CH₃ torsion in 1-methylcyclopentene: the A–E splitting

The CH₃ group of 1-methylcyclopentene (SMILES CC1=CCCC1), in one puckered conformation, turns about its C–C bond. In cm⁻¹, on 2π-periodic functions,

H = −5.52 d²/dφ² + V, V = 738(1 − cos 3φ)/2 − 13(1 − cos 6φ)/2.

V was fitted to MP2/def2-TZVP energies along a relaxed scan, and F = 5.52 comes from the reduced moment of inertia; the rounded numbers define H.

H mixes the waves exp(imφ) only within a class of m modulo 3. Let E_A and E_E be the lowest levels for m ≡ 0 and m ≡ 1, and bound δ = E_E − E_A. All claims are about this model, not about experiment.

Bounds, including derived ones, are rounded outwards (lower ones down, upper ones up). Widths, ratios and the difference of two Ritz values come from the printed numbers.

With c = cos 3φ, V = 356 − 369c + 13c² ≥ 0. The positive function exp(bc) has local energy Hψ/ψ = V + 49.68(bc − b²(1 − c²)). At b = 1.74 that is 205.5888 − 282.5568c + 163.4112c², least at c = 0.865, so by Barta's inequality both levels are at least 83.44.

In plane waves the diagonal is 5.52m² + 362.5, and m is coupled to m ± 3 by −184.5 and to m ± 6 by 3.25. For E_E keep the 5 waves m = −5, −2, 1, 4, 7, whose diagonal entries are 500.5, 384.58, 368.02, 450.82, 632.98. The lowest eigenvector of this block is about (0.255, 0.573, 0.653, 0.402, 0.134), and gives E_E ≤ 94.5.

Since V ≥ 0 and E_E ≤ 94.5, on the omitted waves H − E_E is at least the diagonal matrix 5.52m² − 94.5, which is 258.78 at m = −8, 457.5 at m = 10, 573.42 at m = −11 and 838.38 at m = 13, and larger beyond. Eliminating them (a Schur complement) therefore takes at most Σₘ H_am H_mb/(5.52m² − 94.5) from the block, as a matrix in a and b. The corners lose 184.5²/258.78 + 3.25²/573.42 = 131.56 at m = −5 and 184.5²/457.5 + 3.25²/838.38 = 74.418 at m = 7; the off-diagonal entries beside them lose −2.32 and −1.31, and the diagonal loses 0.0408 at m = −2 and 0.0231 at m = 4. With 81.6 subtracted from its diagonal, the lowered block has the positive pivots 287.3, 187.4, 108.8, 66.91, 4.5. So E_E ≥ 81.6.

Keeping more waves of least |m| in each class gives:

waves | E_A | E_E | δ | width/final δ | time
1 | ≤ 362.5 | ≤ 368.1 | no bound | – | 2 ms
3 | [−174, 127] | [−4157, 131] | [−4284, 305] | 1.2×10⁷ | 10 ms
5 | [85.58, 93.28] | [81.6, 94.5] | [−12, 9] | 55000 | 20 ms
7 | [89.65, 89.89] | [89.56, 90.00] | [−0.33, 0.35] | 1800 | 30 ms
9 | [89.7314, 89.7351] | [89.7305, 89.7387] | [−0.005, 0.008] | 34 | 50 ms
11 | [89.732317, 89.732344] | [89.732687, 89.732762] | [0.00034, 0.00045] | 0.29 | 70 ms
13 | [89.732322138, 89.732322228] | [89.73270210, 89.73270244] | [0.00037987, 0.00038031] | 0.0012 | 100 ms
15 | [89.7323221506, 89.7323221509] | [89.7327021565, 89.7327021573] | [0.0003800056, 0.0003800067] | 2.9×10⁻⁶ | 100 ms

With 1 wave the omitted floor, 49.68 at |m| = 3, is not above the rounded upper bound 362.5, so E_A has no Schur bound. Barta's bound misses E_A by 6.3, or 17000 times δ, and the Schur bound overtakes it with 5 waves. The two levels' brackets separate with 11 waves. The difference of two Ritz values is no bound: with 9 waves it is 0.0036. For 1-methylcyclopentene the splitting is 11.392 to 11.393 MHz, 6.88×10⁻⁵ of the free rotor's value 5.52 cm⁻¹.

Changing one thing at a time:

change | waves | E_A | δ | lower end/0.0003800056
CD₃ (F = 2.88) | 19 | [65.357, 65.358] | [9.368×10⁻⁷, 9.369×10⁻⁷] | 0.00247
CT₃ (F = 2.01) | 23 | [54.788, 54.789] | [1.350×10⁻⁸, 1.351×10⁻⁸] | 3.55×10⁻⁵
cos 6φ term dropped | 15 | [92.521, 92.522] | [0.000341422, 0.000341429] | 0.898
coefficient 738 lowered to 630 | 13 | [82.256, 82.257] | [0.001088, 0.001089] | 2.86
coefficient 738 raised to 850 | 15 | [96.905, 96.906] | [0.0001368, 0.0001369] | 0.360

Without the term in cos 6φ H is Mathieu's operator with q = 738/49.68 ≈ 14.8551. The deep-well formula 298.08·√(2/π)·q^(3/4)·exp(−4√q) gives 0.0003628, which is 1.06 times the certified 0.000341422.

Gaps and ratios use the printed bounds unless stated. Intermediate decimals and uncertified values are each rounded from full precision. The final splitting is the row with 15 waves.